A Delsarte–Yudin test of the cross-polytope in 4 dimensions as a ground state of 1/r² on S³

N = 8 classical particles lie on the unit sphere in ℝ⁴, and r is the chord between two. The energy E sums 1/r² over all 28 pairs, and E₀ is its minimum. The candidate is the vectors in ℝ⁴ with 1 entry ±1 and any others 0, normalized.

The bounds from lower degrees are rounded down.

A vector that shares j nonzero positions with a given one, i of them with the opposite sign, can be chosen in C(1, j) C(j, i) C(3, 1 − j) 2^(1 − j) ways, and the inner product is j − 2i.

With t = x·y = 1 − r²/2, a pair has f(t) = 1/(2 − 2t). The zonal polynomials of S³ are P₁ = t, P₂ = (4t² − 1)/3, P₃ = 2t³ − t, P₄ = (16t⁴ − 12t² + 1)/5, … Decimals are calculated from unrounded values, and then rounded.
t | partners n | f | P₂ | P₃ | P₄
−1 | 1 | 1/4 | 1 | −1 | 1
0 | 6 | 1/2 | −1/3 | 0 | 1/5
So E/N = ½ Σ n f = 13/8. The candidate's structure factors S_k = 1 + Σ n P_k are S₁ = 0, S₂ = 0, S₃ = 0, S₄ = 16/5, so it's a 3-design. Any configuration's S_k are sums of squares, and for h = Σ c_k P_k,
2E/N = 8c₀ − h(1) + Σ n (f − h) + Σ_(k≥1) c_k S_k.
A bound needs h ≤ f and c₁, c₂, … ≥ 0.

Equality needs h to touch f at each of the candidate's values of t, tangentially except at −1. That takes degree 2, which the design's strength covers. The divided differences of f at −1, 0, 0 are
order 0: 1/4, 1/2, 1/2
order 1: 1/4, 1/2
order 2: 1/4
Newton's products expand as
t + 1 = 1 + P₁
(t + 1)t = 1/4 + P₁ + (3/4) P₂
So h = 9/16 + (1/2) P₁ + (3/16) P₂. The slack f − h = (1/4)(t + 1)t²/(1 − t) is nonnegative on [−1, 1).

Hence E₀/N ≥ (8c₀ − h(1))/2 = (8 × 9/16 − 5/4)/2. Both slack sums vanish exactly on the candidate, so it is a ground state, and E₀/N = 1.62500 exactly. Newton's products have no negative coefficient on P₁, P₂, …, so the proof works for every f with nonnegative derivatives: the candidate is universally optimal in Cohn and Kumar's sense.

Lower degrees give 1.531 (degree 1, contacts at −0.143).